Free energy of the hard-core lattice gas on the square lattice

The infinite square lattice has a site at each integer (x,y). Bonds join sites that differ by (1,0) or (0,1). Each site holds n = 0 or 1 particles. The Boltzmann weight has a factor (1 − nᵢnⱼ) for each bond and 6^nᵢ for each site. Z sums these weights on a box of N sites with free boundaries. Bound p = lim (ln Z)/N, which is −βf per site.

Bounds are rounded outwards (lower ones down, upper ones up). Gaps and percentages come from the printed numbers, unless stated otherwise.

Label sublattices by x + y mod 2, and give the states 0, 1 independent probabilities (1, 0) on sublattice 0; (1/7, 6/7) on sublattice 1, which breaks no exclusion. By Gibbs–Bogoliubov, p is at least any state's entropy plus its mean log weight, here 0.2051 + (3/7) ln 6, so p ≥ 0.9729.

Order the sites by y, then x, and write the weight as a product of one factor W per site, which depends on that site and on a few earlier ones, its shield. Summing over the last site turns its W into a number R(shield), and so on backwards, so each site multiplies Z by between min R and max R. Moving a positive factor from some sites in one W to their translates in another leaves p unchanged, and can make R more even. Site 0 is the origin, and its shield is the first k of 1, 2, … = (−1,0), (0,−1), (1,−1), (2,−1), (3,−1), (−2,0), (4,−1), (−3,0), (5,−1), (−4,0), (6,−1), (−5,0), (7,−1), (−6,0). States that break an exclusion within the shield cannot occur, and are left out.

With nothing moved, only the sites that interact with site 0 matter.
W = (1 − n₀n₁)(1 − n₀n₂) · 6^n₀, so R(00) = 1 + 6 = 7, R(01) = R(10) = R(11) = 1.
Hence 1 ≤ e^p ≤ 7, and 0.000 ≤ p ≤ 1.946.

At k = 2, move factors from 1 to 0 and 2 to 0.
W = (1 − n₀n₁)(1 − n₀n₂) · 6^n₀ · (4/7)^(2n₀ − n₁ − n₂), so R(00) = 1 + 96/49 = 145/49, R(01) = R(10) = 7/4, R(11) = 49/16.
Hence 7/4 ≤ e^p ≤ 49/16, and 0.559 ≤ p ≤ 1.120.

At k = 3, move factors from 1 to 0; 2 to 0; 3 to 0 and 1,2 to 0,3.
With the exclusion already obeyed on 2–3, W = (1 − n₀n₁)(1 − n₀n₂) · 6^n₀ · (6/17)^(n₀ − n₁) · (4/9)^(n₀ − n₀n₃ + n₁n₂ − n₂) · (9/7)^(n₀ − n₃), so R(000) = 1 + 144/119 = 263/119, R(001) = 7/9 + 36/17 = 443/153, R(010) = 9/4, R(100) = R(110) = 17/6, R(101) = 119/54.
Hence 119/54 ≤ e^p ≤ 443/153, and 0.790 ≤ p ≤ 1.064.

Next, arbitrary moved factors are optimized for each side separately, the lower one by a local search. The upper bound is then the Markov entropy decomposition, which replaces the entropy per site by that of a site given its shield. Gaps are relative to Δ ≈ 0.974, the midpoint of the best bounds.
k | shield states | p ≥ | p ≤ | gap/Δ | time
2 | 4 | 0.796 | 1.099 | 31% | 0.06 s
3 | 6 | 0.796 | 0.995 | 20% | 0.05 s
4 | 10 | 0.874 | 0.995 | 12% | 0.06 s
5 | 16 | 0.874 | 0.995 | 12% | 0.06 s
6 | 24 | 0.905 | 0.984 | 8.1% | 0.07 s
8 | 65 | 0.927 | 0.981 | 5.5% | 0.09 s
10 | 168 | 0.933 | 0.978 | 4.6% | 0.2 s
12 | 442 | 0.935 | 0.978 | 4.4% | 0.3 s
14 | 1,155 | 0.937 | 0.976 | 4.0% | 1 s

Adding (2,−1) at k = 4 divides the gap by 1.6, while adding (3,−1) at k = 5 doesn't change it to the digits shown. No lower bound in the table beats the product state's, so the result is 0.9729 ≤ p ≤ 0.976. The Bethe approximation, 0.9743, is not excluded by the bounds. At k = 12, the upper bound is 1.946 with nothing moved, 1.099 with one-site factors, 0.990 with pairs, 0.979 with triples and 0.978 with four-site factors, as with all factors. Leaving one site that doesn't interact with site 0 out of the k = 12 shield raises the unrounded upper bound by these shares of Δ: (1,−1) 4.0%, (2,−1) 1.2%, (3,−1) 0.48%, (−2,0) 0.46%, (4,−1) 0.16%, (−3,0) 0.17%, (5,−1) 0.36%, (−4,0) 0.11%, (6,−1) under 0.001%, (−5,0) 0.051%.

The local distribution that attains the k = 14 upper bound has, uncertified, ⟨nᵢ⟩ = 0.419, against 0.429 in the product state. With the weight 6^(nᵢ) changed to w^(nᵢ), w = 5 gives p ≤ 0.9012 and w = 36/5 gives p ≤ 1.0538. As p is convex in ln w, with slope ⟨nᵢ⟩, chords to p ≥ 0.9729 prove 0.393 ≤ ⟨nᵢ⟩ ≤ 0.444, averaged over sites. For the entropy s = p − ⟨nᵢ⟩ ln(6) that means 0.177 ≤ s ≤ 0.272, out of ln 2 = 0.693.